A strict-correlation bound on the ground state of four electrons hopping on 7 sites of a triangular lattice

A finite lattice model has four spin-polarized electrons, at most one per site. Along two unit vectors at 60°, the sites are A (1,0), B (0,1), C (1,1), D (2,1), E (0,2), F (1,2), G (2,2):

   A
  B C D
   E F G

The Coulomb pair energy 100/r is rounded to w = 100, 58, 50, 38 at squared distances r² = 1, 3, 4, 7. A uniform field, adding 10 per unit of the first coordinate, gives the rounded site energies v = A 10, B 0, C 10, D 20, E 0, F 10, G 20. With n_i counting the particles on site i, the Hamiltonian is Ĥ = T + Σ v_i n_i + W, where W is the total repulsion and T hops with amplitude −t = −30 along the bonds AB, AC, BC, BE, CD, CE, CF, DF, DG, EF, FG. E₀ is its lowest eigenvalue.

Bounds are rounded outwards (lower ones down, upper ones up). Gaps come from the printed numbers.

The pair energies are
    B   C   D   E   F   G
A 100 100  58  58  50  38
B     100  50 100  58  38
C         100 100 100  58
D              58 100 100
E                 100  50
F                     100

Upper bounds. Without hopping, the best configuration (list of occupied sites) is ADEG, with repulsion 58 + 58 + 38 + 58 + 100 + 50 = 362 and site energy 50, so E₀ ≤ 412. A trial vector from diagonalizing 35 states gives E₀ ≤ 315.53, with ⟨n⟩ = A 0.81, B 0.47, C 0.24, D 0.52, E 0.67, F 0.31, G 0.97 (rounding makes them total 3.99). Gaps are relative to the 96.47 that hopping gains.

Lower bounds. For any potential u, Ĥ = (T + Σ (v_i + u_i) n_i) + (W − Σ u_i n_i). The first part describes free fermions, and is at least the sum of its lowest filled levels, which are rounded down here. The second is classical, and is at least its minimum over the 35 configurations.
1. Take u = 0. The filled levels sum to −93.35 − 36.26 + 0.67 + 29.28 = −99.66. The classical minimum is 362, at ADEG. So E₀ ≥ 262.34 (gap 55%).
2. Take u = −v, which leaves bare hopping. The filled levels sum to −101.83 − 47.79 − 6.04 + 16.75 = −138.91. The classical minimum is 362 + 50 = 412, at ADEG. So E₀ ≥ 273.09 (gap 44%).
3. Take the mean field of the trial occupations, Σ_{j≠i} w_ij ⟨n_j⟩, rounded and shifted: u = (13, 74, 155, 82, 49, 129, 0). The filled levels sum to −18.30 + 2.03 + 33.73 + 94.14 = 111.60. The classical minimum is 508 − 440 = 68, at BCDF. So E₀ ≥ 179.60 (gap 141%).
4. Maximize over u, which is Kohn–Sham theory with the strictly correlated functional, and round: u = (4, 38, 74, 32, 30, 46, 0). The filled levels sum to −53.55 − 15.09 + 18.76 + 55.81 = 5.93. The classical minimum is 416 − 120 = 296, at ABDF (tied with ABFG, ACEG, ADEG, BCFG and BDEG). So E₀ ≥ 301.93 (gap 14%).

Before u is rounded, mixtures of the free ground states and of the classical minima share one density, A 0.79, B 0.51, C 0.27, D 0.48, E 0.64, F 0.36, G 0.94 (uncertified; rounding makes them total 3.99). The determinant of the filled levels is itself a trial state, with energy at most 318.4. The gap of 13.60 has two sources: the trial vector lies 2.23 above step 4's sum of levels and 11.37 above its classical minimum. Eight of the vector's likeliest configurations are
configuration | repulsion W | Σu | W − Σu above its minimum | probability
ADEG | 58 + 58 + 38 + 58 + 100 + 50 = 362 | 66 | 0 | 0.264
AEFG | 58 + 50 + 38 + 100 + 50 + 100 = 396 | 80 | 20 | 0.115
ABFG | 100 + 50 + 38 + 58 + 38 + 100 = 384 | 88 | 0 | 0.114
ABDG | 100 + 58 + 38 + 50 + 38 + 100 = 384 | 74 | 14 | 0.096
BDEG | 50 + 100 + 38 + 58 + 100 + 50 = 396 | 100 | 0 | 0.078
ACEG | 100 + 58 + 38 + 100 + 58 + 50 = 404 | 108 | 0 | 0.071
ABCG | 100 + 100 + 38 + 100 + 38 + 58 = 434 | 116 | 22 | 0.052
BCEG | 100 + 100 + 38 + 100 + 58 + 50 = 446 | 142 | 8 | 0.040

Changing the hopping, with u optimized anew and each gap relative to that hopping's gain:
t | E₀ ≥, with u = 0 | E₀ ≥, best u | E₀ ≤ | gap
2 | 378.1 | 409.91 | 411.15 | 146%
5 | 369.1 | 402.02 | 406.68 | 88%
20 | 307.3 | 344.57 | 356.28 | 21%
30 | 262.3 | 301.93 | 315.53 | 14%
50 | 170.8 | 213.19 | 229.35 | 8.8%
200 | −522.4 | −475.48 | −453.92 | 2.5%